The transverse-field Ising model on an 11-site fragment of the triangular lattice, at Γ = 3

With Pauli matrices on 11 sites, H = C − Γ Σ Xᵢ and C = Σ J ZᵢZⱼ over 12 bonds:
J = 1 on 1–5, 2–3, 2–6, 3–6, 4–7, 5–8, 6–9, 6–10, 7–11, 8–9, 9–10, 10–11
Bound the lowest energy E₀.

Bounds are rounded outwards (lower ones down, upper ones up), and the values g(b) are rounded down before they are summed. Errors come from the printed bounds.

C is least, −8, in 18 configurations, such as {2,3,5,7,9,10} down, which frustrates 2–3, 9–10. So −8 − 11×3 = −41 ≤ E₀ ≤ −33, the energy with every X = 1. Give each site half of its bonds' energy, of size at most ½Σ|J|. Xᵢ anticommutes with that, so E₀ ≥ −2×√(3² + 0.5²) − 6×√(3² + 1²) − 2×√(3² + 1.5²) − √(3² + 2²) ≥ −35.371.

No off-diagonal element is positive, so E₀ ≥ min Hψ/ψ over configurations, for any ψ > 0 (Barta). Take ψ = r^(C/2) with r = 0.858. If flipping site i raises C by 2bᵢ, then Hψ/ψ = Σ g(bᵢ) with g(b) = −b/2 − 3×0.858ᵇ, which is at least −3.626 at b = 4, −3.395 at 3, −3.209 at 2, −3.074 at 1, −3 at 0, −2.997 at −1, −3.076 at −2, −3.25 at −3, −3.536 at −4. The worst configuration at each value of C:
C | configurations | down spins of the worst | Hψ/ψ
−8 | 18 | {2,3,5,7,9,10} | g(4) + 4g(2) + 4g(1) + 2g(0) ≥ −34.758
−6 | 108 | {1,6,7,8} | g(4) + 3g(2) + 3g(1) + 3g(0) + g(−1) ≥ −34.472
−4 | 282 | {1,7,8,10} | g(3) + 4g(2) + 3g(1) + 3g(−2) ≥ −34.681
−2 | 432 | {5,7,9} | g(3) + 3g(2) + 2g(1) + g(0) + g(−1) + 3g(−2) ≥ −34.395
0 | 452 | {2,3,5,6,7,9,10} | 4g(2) + 2g(1) + 2g(−1) + 2g(−2) + g(−4) ≥ −34.666
2 | 360 | {1,7,8} | 3g(2) + 2g(1) + g(0) + g(−1) + 2g(−2) + g(−3) + g(−4) ≥ −34.71
4 | 228 | {5,7} | 2g(2) + 2g(1) + 2g(0) + 2g(−2) + 2g(−3) + g(−4) ≥ −34.754
6 | 112 | {4,5} | g(2) + 2g(1) + 2g(0) + 3g(−2) + 2g(−3) + g(−4) ≥ −34.621
8 | 42 | {5} | g(2) + g(1) + g(0) + g(−1) + 4g(−2) + 2g(−3) + g(−4) ≥ −34.62
10 | 12 | {1} | g(1) + g(0) + g(−1) + 5g(−2) + 2g(−3) + g(−4) ≥ −34.487
12 | 2 | {} | 2g(−1) + 6g(−2) + 2g(−3) + g(−4) ≥ −34.486
So Barta's bound is E₀ ≥ −34.758.

The eigenvector certifies −33.92878 ≤ E₀ ≤ −33.92877. It has mean X ≈ 0.97, and weight ≈ 0.030 on the 18 minima of C. Optimized Barta and Rayleigh bounds, with sizes counted after symmetry, and errors from that upper end relative to the 0.92877 that it gains below −33:
  log ψ ∝ C (1 parameter): −34.754 (89%) and −33.9223 (0.70%)
  a weight per bond (7 parameters): −34.443 (55%) and −33.9238 (0.54%)
  + ZᵢZⱼ at distance 2 (12 parameters, 0.1 s): −34.001 (7.8%) and −33.92864 (0.014%)
  + all ZᵢZⱼ (26 parameters, 0.2 s): −33.956 (2.9%) and −33.92875 (<0.01%)
  + any function of each bᵢ (29 parameters, 0.3 s): −33.9379 (0.98%) and −33.92877 (<0.01%)
Minimizing ⟨H⟩ subject only to ⟨O†O⟩ ≥ 0 needs no enumeration. It gives −33.945 (1.7%; 84 moments) with O spanned by 1 and single Paulis, −33.945 (1.7%; 154 moments) with bond ZZ too and −33.92882 (<0.01%; 776 moments, 0.6 s) with all bond strings.

The two simple lower bounds at other fields, each retuned, with wC shared out among the sites and the rest bounded by C's minimum:
Γ | w | anticommutation ≥ | r | Barta ≥ | E₀ ≤
0.25 | 0.2 | −10.12 | 0.47 | −9.21 | −8.70
1 | 0.8 | −16.45 | 0.692 | −14.92 | −13.51
10 | 1 | −110.75 | 0.9522 | −110.58 | −110.29